Testing the harmonic approximation for a quadratic-plus-sextic potential in two dimensions

(a) A particle in two dimensions has H = −∇² + V with V = r⁶/4 + r²/4 (ħ²/2m = 1). E₀ is its lowest energy with angular momentum ℓ = 1. Let C be the estimate of E₀ from the harmonic approximation at the minimum of V. Prove or refute the claim E₀ ≥ C.
(b) As in (a), with V = r⁶/4 + 2r².
(c) As in (a), with V = r⁶/4 + 4r².

Bounds are rounded outwards (lower ones down, upper ones up), and in the proof C is rounded towards E₀. Gaps and percentages come from the rounded numbers as printed.

(a) Writing ψ = re^(iθ)f(r) makes f a radial function in 4 dimensions, with ∇²f = f″ + 3f′/r and weight r³.

V is least at r = 0, where V ≈ (1/4)r², a 4-dimensional oscillator. So C = 4(1/2) = 2.

For real W(r), integrating ‖f′ + Wf‖² by parts gives H = A†A + U, with A = d/dr + W and U = V + div W − W², where div W = W′ + 3W/r (it is enough to treat f that vanish near r = 0). As A†A ≥ 0, E₀ ≥ inf U, and a number lies under U if the difference can be written with no negative term. With W = ar, U = r⁶/4 + (1/4 − a²)r² + 4a, and inf U is largest near a = 1.37. For W = r,
  div W = 4 and W² = r²
  U = r⁶/4 − 3r²/4 + 4
  U − 7/2 = r⁶/4 − 3r²/4 + 1/2 = (r² − 1)²(r²/4 + 1/2) ≥ 0
so E₀ ≥ 7/2 = 3.5. That exceeds C, so the claim is true here.

Upper bound. The mean energy of any trial state is at least E₀. The state f = e^(−ar²/2) has ⟨rⁿ⁺²⟩/⟨rⁿ⟩ = (n + 4)/(2a), and kinetic energy 2a. So ⟨H⟩ = 2a + 6/a³ + 1/(2a), which has a minimum near a = 1.77, and a = 5/3 gives E₀ ≤ 10/3 + 162/125 + 3/10 = 3697/750 < 4.930.

A more flexible state does better. Take f = (1 + r²)φ with φ = e^(−5r²/4), so that f′/φ = −5r³/2 − r/2. Averaging over the normalized φ², ⟨rⁿ⁺²⟩/⟨rⁿ⟩ = (n + 4)/5, so ⟨r²⟩ = 4/5, ⟨r⁴⟩ = 24/25, ⟨r⁶⟩ = 192/125, ⟨r⁸⟩ = 384/125 and ⟨r¹⁰⟩ = 4608/625. Then
  norm = ⟨r⁴ + 2r² + 1⟩ = 24/25 + 8/5 + 1 = 89/25
  kinetic = ⟨25r⁶/4 + 5r⁴/2 + r²/4⟩ = 48/5 + 12/5 + 1/5 = 61/5
  potential = ⟨r¹⁰/4 + r⁸/2 + r⁶/2 + r⁴/2 + r²/4⟩ = 1152/625 + 192/125 + 96/125 + 12/25 + 1/5 = 3017/625
and E₀ ≤ (61/5 + 3017/625)/(89/25) = 10642/2225 < 4.783.

So 3.500 ≤ E₀ ≤ 4.783, a gap of 27% of the height above the bottom of the well. Numerically (uncertified) E₀ ≈ 4.7588. On the same scale the lower bound misses it by 26%, and the upper bounds 4.930 and 4.783 by 3.6% and 0.51%. C = 2 lies below the numerical E₀ by 58% of that scale.

(b) V is least at r = 0, where V ≈ 2r², a 4-dimensional oscillator. So C = 4√2 < 5.657.

With W = ar, U = r⁶/4 + (2 − a²)r² + 4a, and inf U is largest near a = 1.73. For W = 5r/3,
  div W = 20/3 and W² = 25r²/9
  U = r⁶/4 − 7r²/9 + 20/3
  U − 49/8 = r⁶/4 − 7r²/9 + 13/24 = (r² − 1)²(r²/4 + 35/72) + (1/72)(r² − 2)² ≥ 0
so E₀ ≥ 49/8 = 6.125. That exceeds C, so the claim is true here.

Upper bound. The state f = e^(−ar²/2) has ⟨rⁿ⁺²⟩/⟨rⁿ⟩ = (n + 4)/(2a), and kinetic energy 2a. So ⟨H⟩ = 2a + 6/a³ + 4/a, which has a minimum near a = 2.04, and a = 2 gives E₀ ≤ 4 + 3/4 + 2 = 27/4 = 6.75.

A more flexible state does better. Take f = (1 + 2r²/3)φ with φ = e^(−4r²/3), so that f′/φ = −16r³/9 − 4r/3. Averaging over the normalized φ², ⟨rⁿ⁺²⟩/⟨rⁿ⟩ = 3(n + 4)/16, so ⟨r²⟩ = 3/4, ⟨r⁴⟩ = 27/32, ⟨r⁶⟩ = 81/64, ⟨r⁸⟩ = 1215/512 and ⟨r¹⁰⟩ = 10935/2048. Then
  norm = ⟨4r⁴/9 + 4r²/3 + 1⟩ = 3/8 + 1 + 1 = 19/8
  kinetic = ⟨256r⁶/81 + 128r⁴/27 + 16r²/9⟩ = 4 + 4 + 4/3 = 28/3
  potential = ⟨r¹⁰/9 + r⁸/3 + 41r⁶/36 + 8r⁴/3 + 2r²⟩ = 1215/2048 + 405/512 + 369/256 + 9/4 + 3/2 = 13467/2048
and E₀ ≤ (28/3 + 13467/2048)/(19/8) = 97745/14592 < 6.699.

So 6.125 ≤ E₀ ≤ 6.699, a gap of 8.6% of the height above the bottom of the well. Numerically (uncertified) E₀ ≈ 6.6861. On the same scale the lower bound misses it by 8.4%, and the upper bounds 6.750 and 6.699 by 0.96% and 0.19%. C ≈ 5.6569 lies below the numerical E₀ by 15% of that scale.

(c) V is least at r = 0, where V ≈ 4r², a 4-dimensional oscillator. So C = 4·2 = 8.

With W = ar, U = r⁶/4 + (4 − a²)r² + 4a, and inf U is largest near a = 2.16. For W = 9r/4,
  div W = 9 and W² = 81r²/16
  U = r⁶/4 − 17r²/16 + 9
  U − 65/8 = r⁶/4 − 17r²/16 + 7/8 = (r² − 1)²(r²/4 + 7/64) + (25/64)(r² − 7/5)² ≥ 0
so E₀ ≥ 65/8 = 8.125. That exceeds C, so the claim is true here.

Upper bound. The state f = e^(−ar²/2) has ⟨rⁿ⁺²⟩/⟨rⁿ⟩ = (n + 4)/(2a), and kinetic energy 2a. So ⟨H⟩ = 2a + 6/a³ + 8/a, which has a minimum near a = 2.37, and a = 7/3 gives E₀ ≤ 14/3 + 162/343 + 24/7 = 8816/1029 < 8.5676.

A more flexible state does better. Take f = (1 + r²/2)φ with φ = e^(−3r²/2), so that f′/φ = −3r³/2 − 2r. Averaging over the normalized φ², ⟨rⁿ⁺²⟩/⟨rⁿ⟩ = (n + 4)/6, so ⟨r²⟩ = 2/3, ⟨r⁴⟩ = 2/3, ⟨r⁶⟩ = 8/9, ⟨r⁸⟩ = 40/27 and ⟨r¹⁰⟩ = 80/27. Then
  norm = ⟨r⁴/4 + r² + 1⟩ = 1/6 + 2/3 + 1 = 11/6
  kinetic = ⟨9r⁶/4 + 6r⁴ + 4r²⟩ = 2 + 4 + 8/3 = 26/3
  potential = ⟨r¹⁰/16 + r⁸/4 + 5r⁶/4 + 4r⁴ + 4r²⟩ = 5/27 + 10/27 + 10/9 + 8/3 + 8/3 = 7
and E₀ ≤ (26/3 + 7)/(11/6) = 94/11 < 8.5455.

So 8.1250 ≤ E₀ ≤ 8.5455, a gap of 4.9% of the height above the bottom of the well. Numerically (uncertified) E₀ ≈ 8.54157. On the same scale the lower bound misses it by 4.9%, and the upper bounds 8.5676 and 8.5455 by 0.30% and 0.046%. C = 8 lies below the numerical E₀ by 6.3% of that scale.